Ground state of a quantum graph with three independent loops and seven Dirichlet ends

The wires are AB, AC, BC, BD, BI, DE, DF, DG, EF, FH, GJ, HI, JK, AO, CO, EO, GO, HO, IO, JO of length 1. On each, the Hamiltonian is −d²/dx². At an end marked O, ψ = 0. At the vertices A to K, ψ is continuous and its outgoing slopes add up to zero. Bound the lowest level λ₁.

Bounds are rounded outwards (lower ones down, upper ones up), and the tabulated energies are rounded up. Gaps come from the printed bounds.

The total length is 20, and cutting JK would isolate a part from O, so rearrangement onto an interval with one free end gives λ₁ ≥ π²/1600 ≥ 0.00616.

The torsion function w solves −w″ = 1. Its vertex values, named after the vertices, obey Σ(own − neighbour's)/ℓ = Σℓ/2, summed over a vertex's wires, of lengths ℓ:

6A − 2B − 2C = 3
−A + 4B − C − D − I = 2
−2A − 2B + 6C = 3
−B + 4D − E − F − G = 2
−2D + 6E − 2F = 3
−2D − 2E + 6F − 2H = 3
−2D + 6G − 2J = 3
−2F + 6H − 2I = 3
−2B − 2H + 6I = 3
−2G + 6J − 2K = 3
−2J + 2K = 1

So (A, B, C, D, E, F, G, H, I, J, K) = (962, 1291, 962, 1420, 1152, 1403, 990, 1004, 976, 917, 1128)/422.

wire | ℓ | w, with x from the first end | maximum | ∫w | ∫w²
AB | 1 | 481/211 + 270x/211 − x²/2 | 3.059 at B | 2.753 | 7.63
AC | 1 | 481/211 + x/2 − x²/2 | 2.405 at x = 1/2 | 2.363 | 5.58
BC | 1 | 1291/422 − 59x/211 − x²/2 | 3.059 at B | 2.753 | 7.63
BD | 1 | 1291/422 + 170x/211 − x²/2 | 3.384 at x = 170/211 | 3.295 | 10.87
BI | 1 | 1291/422 − 52x/211 − x²/2 | 3.059 at B | 2.769 | 7.72
DE | 1 | 710/211 − 57x/422 − x²/2 | 3.365 at D | 3.131 | 9.84
DF | 1 | 710/211 + 97x/211 − x²/2 | 3.471 at x = 97/211 | 3.428 | 11.75
DG | 1 | 710/211 − 219x/422 − x²/2 | 3.365 at D | 2.939 | 8.72
EF | 1 | 576/211 + 231x/211 − x²/2 | 3.325 at F | 3.111 | 9.71
FH | 1 | 1403/422 − 94x/211 − x²/2 | 3.325 at F | 2.935 | 8.69
GJ | 1 | 495/211 + 69x/211 − x²/2 | 2.399 at x = 69/211 | 2.343 | 5.49
HI | 1 | 502/211 + 183x/422 − x²/2 | 2.473 at x = 183/422 | 2.429 | 5.90
JK | 1 | 917/422 + x − x²/2 | 2.673 at K | 2.506 | 6.30
AO | 1 | 481/211 − 751x/422 − x²/2 | 2.280 at A | 1.223 | 1.93
CO | 1 | 481/211 − 751x/422 − x²/2 | 2.280 at C | 1.223 | 1.93
EO | 1 | 576/211 − 941x/422 − x²/2 | 2.730 at E | 1.448 | 2.72
GO | 1 | 495/211 − 779x/422 − x²/2 | 2.346 at G | 1.256 | 2.04
HO | 1 | 502/211 − 793x/422 − x²/2 | 2.379 at H | 1.273 | 2.09
IO | 1 | 488/211 − 765x/422 − x²/2 | 2.313 at I | 1.240 | 1.98
JO | 1 | 917/422 − 353x/211 − x²/2 | 2.173 at J | 1.170 | 1.76

For a positive function, the least value of −w″/w is a lower bound (Barta), so λ₁ ≥ 1/max w ≥ 0.2881. As a trial state, w gives λ₁ ≤ ∫w/∫w² ≈ 45.59/120.3, at most 0.3790.

Grounding one more vertex (ψ = 0 there) gives a lowest level of at most λ₂. The new torsion function peaks at 3.078 for A, 2.409 for B, 3.078 for C, 2 for D, 2.464 for E, 2.355 for F, 2.759 for G, 2.746 for H, 2.875 for I, 3.200 for J and 3.341 for K. With D grounded it has A = 229/144, B = 121/72, C = 229/144, E = 67/72, F = 31/24, G = 1, H = 13/9, I = 37/24, J = 3/2, K = 2 and peaks at K, so Barta gives λ₂ ≥ 0.500.

With more digits, the energy of w is 45.588/120.30 ≈ 0.37895, and its variance is 20/120.30 − 0.37895² ≈ 0.02265. Temple's bound is 0.37895 − 0.02265/(0.5 − 0.37895), so λ₁ ≥ 0.1918, no better than Barta's 0.2881. Each further step solves −v″ = w and replaces w by v. The table gives its energy and variance, and Temple's bound both with λ₂ ≥ 0.5 and with λ₂ ≥ 0.703, which an exact count of levels proves.

step | upper | variance | lower, with 0.5 | with 0.703 | smaller gap/upper | time so far
1 | 0.3790 | 0.02265 | 0.1918 | 0.3090 | 18% | <1 ms
2 | 0.3736 | 0.000377 | 0.3706 | 0.3724 | 0.32% | 3 ms
3 | 0.3730779 | 5.54×10⁻⁵ | 0.37264 | 0.37290 | 0.048% | 5 ms
4 | 0.372984 | 1.1×10⁻⁵ | 0.372897 | 0.372950 | 0.0091% | 8 ms